Six quantum particles joined as a network of 6 bonds: bounds from springs

Six distinguishable particles of mass 1 move in the three-dimensional continuum at zero total momentum. They are bonded along 14, 15, 25, 35, 45, 46, and H = Σpᵢ²/2mᵢ + Σ_bonds v(r), with ħ = 1. Bound the ground-state energy E for v = −1/√r and v = r^(3/2).

Bounds are rounded outwards (lower ones down, upper ones up), and the constants in their formulas in the safe direction. Percentages come from the printed numbers.

If the kinetic energy is at least Σap², with each p conjugate to its bond, then E is at least the sum of the lowest levels e(a) of ap² + v. The naive split divides each particle's 1/2m equally among its bonds. Any springs kr²/2 on the bonds give a split that wastes nothing: if their ground state has ⟨r²⟩ = (3/2)D on a bond, then a = kD²/2 and p = Σₗ⟨rₗ·r⟩pₗ/⟨r²⟩ (optimized Hall–Post). In the tables D, a and e are rounded down in turn, and sums count each bond of a row. For k = 1 the normal modes' z = ω² solve (z − 1)(z⁴ − 11z³ + 39z² − 49z + 18) = 0, and are 0.631, 1, 1.47, 3.79, 5.11, so Σω = ΣD ≈ 7.21.
bonds | naive a | D | a
14 | 1/4 + 1/6 = 5/12 | 1.121555 | 0.628942
15 | 1/4 + 1/8 = 3/8 | 1.096948 | 0.601647
25, 35 | 1/2 + 1/8 = 5/8 | 1.306405 | 0.853347
45 | 1/6 + 1/8 = 7/24 | 1.056333 | 0.557919
46 | 1/6 + 1/2 = 2/3 | 1.327037 | 0.880513

For v = −1/√r, scaling gives e(a) ≥ −0.438042/a^(1/3). The best springs obey k ∝ 1/D^(5/4), solved by iteration (0.05 s) and rounded.
bond | naive e | e at k = 1 | tuned k | D | a | e
14 | −0.5865 | −0.5113 | 0.92 | 1.1673 | 0.6267 | −0.5119
15 | −0.6075 | −0.5189 | 0.95 | 1.1387 | 0.6159 | −0.5149
25 (×2) | −0.5124 | −0.4619 | 0.58 | 1.6930 | 0.8312 | −0.4659
45 | −0.6606 | −0.5321 | 1 | 1.0949 | 0.5994 | −0.5196
46 | −0.5015 | −0.4571 | 0.56 | 1.7427 | 0.8503 | −0.4624
Summing over bonds gives E ≥ −3.3809 (naive), −2.9432 (k = 1) and −2.9406 (tuned k). Parabolas α + 0.0302 kr²/2 that touch v lie above it, so envelope theory gives Σα + (3/2)Σω ≤ −4.0339 + 9.2859 × √0.0302, and E ≤ −2.4201. A Gaussian with variances sD has ⟨H⟩ ≤ 2.3215/s − 4.7571/s^(1/4), so E ≤ −2.8547 at s = 2.44. Write it as exp(−ρ²/4s). Any function of this hyperradius ρ sees at most −0.61907∇² − 9.1623/√ρ in 15 dimensions, the operator that reproduces those terms, so E ≤ −2.8734. A sum of 50 Gaussians reaches −2.9180 (13 s).
Thus −2.9406 ≤ E ≤ −2.9180. Relative to the best upper bound, the three splits fall short by 16%, 0.86% and 0.77%, and the envelope misses by 17%. Tuning the springs closes 10% of the gap left at k = 1.

For v = r^(3/2), scaling gives e(a) ≥ 2.70809 a^(3/7). The best springs obey k ∝ 1/D^(1/4), solved by iteration (0.05 s) and rounded.
bond | naive e | e at k = 1 | tuned k | D | a | e
14 | 1.860 | 2.220001 | 0.98 | 1.131019 | 0.626809 | 2.216772
15 | 1.778 | 2.178187 | 0.99 | 1.104267 | 0.603605 | 2.181222
25 (×2) | 2.214 | 2.530145 | 0.94 | 1.345613 | 0.851016 | 2.527181
45 | 1.597 | 2.108874 | 1 | 1.062072 | 0.563998 | 2.118691
46 | 2.276 | 2.564356 | 0.94 | 1.366525 | 0.877673 | 2.560808
Summing over bonds gives E ≥ 11.939 (naive), 14.131708 (k = 1) and 14.131855 (tuned k). Parabolas α + 1.39 kr²/2 that touch v lie above it, so envelope theory gives Σα + (3/2)Σω ≤ 2.107 + 10.617 × √1.39, and E ≤ 14.625. A Gaussian with variances sD has ⟨H⟩ ≤ 2.65425/s + 15.0138 s^(3/4), so E ≤ 14.1434 at s = 0.438. Functions of its hyperradius see at most −0.707800∇² + 1.99429 ρ^(3/2) in 15 dimensions, so E ≤ 14.1403. A sum of 50 Gaussians reaches 14.1343 (2.9 s).
Thus 14.131855 ≤ E ≤ 14.1343. Relative to the best upper bound, the three splits fall short by 16%, 0.018% and 0.017%, and the envelope misses by 3.5%. Tuning the springs closes 6% of the gap left at k = 1.